Lehmann's and Ritz's bounds from two functions for a linear rotor in an axial field

(a) A linear rotor has H = L² + V with V = (1/4) cos θ − (1/4) cos²θ, in units of its rotational constant. E₀ < E₁ < … are its levels among functions of θ alone. Enclose E₀ and E₁ with 2 × 2 matrices.
(b) As in (a), with V = (1/4) cos θ − 2 cos²θ.

Bounds, including those on roots, are rounded outwards (lower ones down, upper ones up). Percentage gaps come from the rounded numbers as printed.

(a) Here ∇²ψ = ψ″ + ψ′ cot θ, with weight sin θ. With c = cos θ ∈ [−1, 1], V = c/4 − c²/4.

Without V, level n is n(n + 1). Since
  V + 1/2 = −c²/4 + c/4 + 1/2 = (c + 1)(1/2 − c/4) ≥ 0
min–max gives E₂ ≥ 6 − 1/2 = 11/2.

Put K = H − 11/2, and take χ₁ = 1 and χ₂ = c. Then Kχ₁ = −c²/4 + c/4 − 11/2 and Kχ₂ = −c³/4 + c²/4 − 7c/2. Averaging over the normalized measure, ⟨cⁿ⁺²⟩/⟨cⁿ⟩ = (n + 1)/(n + 3) and odd moments vanish, so ⟨c²⟩ = 1/3, ⟨c⁴⟩ = 1/5 and ⟨c⁶⟩ = 1/7. Then
  A₁₁ = (χ₁, Kχ₁) = ⟨−c²/4 + c/4 − 11/2⟩ = −1/12 − 11/2 = −67/12
  A₁₂ = (χ₁, Kχ₂) = ⟨−c³/4 + c²/4 − 7c/2⟩ = 1/12
  A₂₂ = (χ₂, Kχ₂) = ⟨−c⁴/4 + c³/4 − 7c²/2⟩ = −1/20 − 7/6 = −73/60
  B₁₁ = (Kχ₁, Kχ₁) = ⟨c⁴/16 − c³/8 + 45c²/16 − 11c/4 + 121/4⟩ = 1/80 + 15/16 + 121/4 = 156/5
  B₁₂ = (Kχ₁, Kχ₂) = ⟨c⁵/16 − c⁴/8 + 37c³/16 − 9c²/4 + 77c/4⟩ = −1/40 − 3/4 = −31/40
  B₂₂ = (Kχ₂, Kχ₂) = ⟨c⁶/16 − c⁵/8 + 29c⁴/16 − 7c³/4 + 49c²/4⟩ = 1/112 + 29/80 + 49/12 = 1871/420
and the overlaps are S = [[1, 0], [0, 1/3]]. A is negative definite, with determinant 2443/360.

Write E = 11/2 − s. Ritz's det(A + sS) = 0 is 120s² − 1108s + 2443 = 0, with roots of at least 5.59404 and 3.63928. Lehmann's det(B + sA) = 0 is 684040s² − 6320488s + 13949505 = 0, with roots of at most 5.59532 and 3.64463. The latter is Ritz's method for 1/K on the vectors Kχ, and gives lower bounds on E₀ and E₁, since K has no third negative level.

So −0.09532 ≤ E₀ ≤ −0.09404 and 1.85537 ≤ E₁ ≤ 1.86072, gaps of 0.066% and 0.27% of the numerical spacing. The uncertified numerical values are −0.095235 and 1.856457.

(b) With c = cos θ ∈ [−1, 1], V = c/4 − 2c².

Without V, level n is n(n + 1). Since
  V + 9/4 = −2c² + c/4 + 9/4 = (c + 1)(9/4 − 2c) ≥ 0
min–max gives E₂ ≥ 6 − 9/4 = 15/4.

Put K = H − 15/4, and take χ₁ = 1 and χ₂ = c. Then Kχ₁ = −2c² + c/4 − 15/4 and Kχ₂ = −2c³ + c²/4 − 7c/4. Averaging over the normalized measure, ⟨cⁿ⁺²⟩/⟨cⁿ⟩ = (n + 1)/(n + 3) and odd moments vanish, so ⟨c²⟩ = 1/3, ⟨c⁴⟩ = 1/5 and ⟨c⁶⟩ = 1/7. Then
  A₁₁ = (χ₁, Kχ₁) = ⟨−2c² + c/4 − 15/4⟩ = −2/3 − 15/4 = −53/12
  A₁₂ = (χ₁, Kχ₂) = ⟨−2c³ + c²/4 − 7c/4⟩ = 1/12
  A₂₂ = (χ₂, Kχ₂) = ⟨−2c⁴ + c³/4 − 7c²/4⟩ = −2/5 − 7/12 = −59/60
  B₁₁ = (Kχ₁, Kχ₁) = ⟨4c⁴ − c³ + 241c²/16 − 15c/8 + 225/16⟩ = 4/5 + 241/48 + 225/16 = 1193/60
  B₁₂ = (Kχ₁, Kχ₂) = ⟨4c⁵ − c⁴ + 177c³/16 − 11c²/8 + 105c/16⟩ = −1/5 − 11/24 = −79/120
  B₂₂ = (Kχ₂, Kχ₂) = ⟨4c⁶ − c⁵ + 113c⁴/16 − 7c³/8 + 49c²/16⟩ = 4/7 + 113/80 + 49/48 = 631/210
and the overlaps are S = [[1, 0], [0, 1/3]]. A is negative definite, with determinant 1561/360.

Write E = 15/4 − s. Ritz's det(A + sS) = 0 is 120s² − 884s + 1561 = 0, with roots of at least 4.43 and 2.935. Lehmann's det(B + sA) = 0 is 437080s² − 3297496s + 5978577 = 0, with roots of at most 4.515 and 3.03.

So −0.765 ≤ E₀ ≤ −0.680 and 0.720 ≤ E₁ ≤ 0.815, gaps of 5.5% and 6.2% of the numerical spacing. The uncertified numerical values are −0.7458 and 0.7861.